Order of two Bloch levels at K in a hexagonal lattice with space group P6₃/mmc

A particle in the infinite continuum has H = −∇² + V, with

V = −0.8 C₁
C₁ = [sin x − sin y − sin(x − y)] sin z

The coordinates are the phases bᵢ·r of the cell's reciprocal basis, so ∇² = ∂x² + ∂x∂y + ∂y² + 1.5∂z², with energies in units of ħ²b₁²/2m. Reciprocal vectors G = (h, j, l) have integer entries, and |G|² = h² + hj + j² + 1.5l².

At Bloch vectors ±k, with k = (1/3, 1/3, 0), sector A is even under (x, y, z) → (x, y, −z + π), and odd under (−x, −x + y, z + π) and (x, x − y, z). Sector B is even under (−x, −x + y, z + π), (−x + y, y, z) and (−y, −x, −z + π). Bound their lowest levels, E_A and E_B, and Δ = E_B − E_A.

Bounds are rounded outwards (lower ones down, upper ones up), and each term in a sum's upper bound is rounded up. Percentages and bounds on Δ come from the printed numbers.

Term by term V ≥ −(0.8×3) = −2.4, and subdividing the cell proves V ≥ v = −2.08.

Sector A has symmetrized waves of kinetic energy 1/3, 4/3, 11/6, …, of which seven are needed.

function | kinetic energy t | mean square
f₁ = cos(2x/3 − y/3) − cos(x/3 + y/3) | 1/3 | 1
f₂ = sin(2x/3 − y/3) sin z − sin(x/3 + y/3) sin z | 11/6 | 1/2
f₃ = sin(x/3 − 2y/3) sin z | 11/6 | 1/4
f₄ = sin(4x/3 − 2y/3) sin z − sin(2x/3 + 2y/3) sin z | 17/6 | 1/2
f₅ = sin(2x/3 − 4y/3) sin z | 17/6 | 1/4
f₆ = sin(5x/3 − y/3) sin z − sin(4x/3 + y/3) sin z | 23/6 | 1/2
f₇ = sin(5x/3 − 4y/3) sin z − sin(x/3 + 4y/3) sin z | 23/6 | 1/2

C₁f₁ = −(1/2) f₂ − f₃ + (1/2) f₄ + f₅ + (1/2) f₆ − (1/2) f₇
Vf₁ = 0.4 f₂ + 0.8 f₃ − 0.4 f₄ − 0.8 f₅ − 0.4 f₆ + 0.4 f₇

So f₁ has energy θ = 1/3, and squared couplings (after normalization) w₂ = 0.4²/2 = 0.08, w₃ = 0.8²/4 = 0.16, w₄ = 0.4²/2 = 0.08, w₅ = 0.8²/4 = 0.16, w₆ = 0.4²/2 = 0.08 and w₇ = 0.4²/2 = 0.08. W = V − v is nonnegative with mean 2.08 in f₁, so Cauchy–Schwarz gives W ≥ |Wf₁⟩⟨Wf₁|/⟨f₁, Wf₁⟩ (Aronszajn). This rank-one term lifts the lowest level of −∇² + v from −131/75 to at least E, for any E between that and the next level, −56/75, at which Σ w/(t + v − E) ≤ 2.08²/(E + 131/75) − 2.08. At E = −0.75 the left side is 0.24/(151/300) + 0.24/(451/300) + 0.16/(751/300) ≤ 0.477 + 0.160 + 0.064 = 0.701 and the right is at least 2.26, so E_A ≥ −0.75. V averages 0 in f₃, so f₁ + u f₃ has energy (1/3 + 0.4 u + (11/24) u²)/(1 + 0.25 u²), and u = −0.5 gives E_A ≤ 0.24.

Sector B starts at t = 1/3, 4/3, 7/3, …, of which two are needed.

function | t | mean square
g₁ = cos(2x/3 − y/3) + cos(x/3 − 2y/3) + cos(x/3 + y/3) | 1/3 | 3/2
g₂ = [sin(5x/3 − 4y/3) − sin(5x/3 − y/3) + sin(4x/3 − 5y/3) − sin(4x/3 + y/3) − sin(x/3 − 5y/3) + sin(x/3 + 4y/3)] sin z | 23/6 | 3/2

C₁g₁ = −(1/2) g₂
Vg₁ = 0.4 g₂

Here θ = 1/3, and w₂ = 0.4² = 0.16. Now W has mean 2.08, and E = −0.75 lies between −131/75 and −56/75. The sum is 0.16/(751/300) ≤ 0.064, against 2.08²/(299/300) − 2.08 ≥ 2.26, so E_B ≥ −0.75. V averages 0 in g₂, so g₁ + u g₂ has energy (1/3 + 0.8 u + (23/6) u²)/(1 + u²), and u = −0.11 gives E_B ≤ 0.29.

So far −0.99 ≤ Δ ≤ 1.04, which leaves the order open. Now let P project on a sector's n functions of least kinetic energy, listed above or not. Ritz's upper bound ignores the rest. Schur's lower bound keeps the couplings to them, but lowers V to −2.08 among them. Aronszajn's lowers W = V + 2.08 ≥ 0 to WP(PWP)⁻¹PW, and also bounds the second level, which Temple's inequality needs.

sector | n | Ritz (upper) | Schur | Aronszajn | Temple | (upper − best lower)/splitting | time
A | 1 | 0.34 | −0.75 | −0.75 | no bound | 412% | 4 ms
A | 4 | 0.17 | −0.19 | −0.14 | −6.76 | 117% | 5 ms
A | 9 | 0.079 | −0.033 | −0.021 | −0.202 | 38% | 5 ms
A | 23 | 0.0249 | 0.0173 | 0.0178 | −0.0210 | 2.7% | 6 ms
A | 51 | 0.01933 | 0.01917 | 0.01917 | 0.01744 | 0.060% | 10 ms
A | 113 | 0.01919616 | 0.01919553 | 0.01919555 | 0.01918251 | 0.00023% | 28 ms
B | 1 | 0.34 | −0.75 | −0.75 | no bound | 412% | 4 ms
B | 3 | 0.34 | 0.21 | 0.22 | 0.12 | 45% | 4 ms
B | 7 | 0.2849 | 0.2836 | 0.2836 | 0.2778 | 0.49% | 4 ms
B | 16 | 0.28416 | 0.28394 | 0.28395 | 0.28212 | 0.079% | 5 ms
B | 36 | 0.28398225 | 0.28398210 | 0.28398210 | 0.28397901 | 5.7×10⁻⁵% | 8 ms

Hence 0.26478594 ≤ Δ ≤ 0.26478670, and A is lower. Among all the levels at this k (uncertified), E_A is shared by bands 1 and 2 and E_B is band 3.

First-order perturbation theory gives Δ = 0, missing the splitting. Second order gives 1/3 − 0.24/1.5 − 0.24/2.5 − 0.16/3.5 ≈ 0.0316 for A, which is provably too high, by about 4.7% of |Δ|. For B it gives 1/3 − 0.16/3.5 ≈ 0.2876, which is provably too high, by about 1.4% of |Δ|.

Against E_A ≈ 0.0192, at n = 9 the Ritz value, 0.0788, is 0.0596 too high and the Schur bound, −0.0323, is 0.0515 too low. The omitted part of the state has mean kinetic energy 4.3 and mean potential −0.5 (uncertified), where the bound assumes −2.08. Giving every omitted function the least of their kinetic energies, 23/6, makes the Schur bound −0.0565, which multiplies its error by 1.5. Using the floor −2.4 instead makes the Schur bound −0.0536, which multiplies its error by 1.4.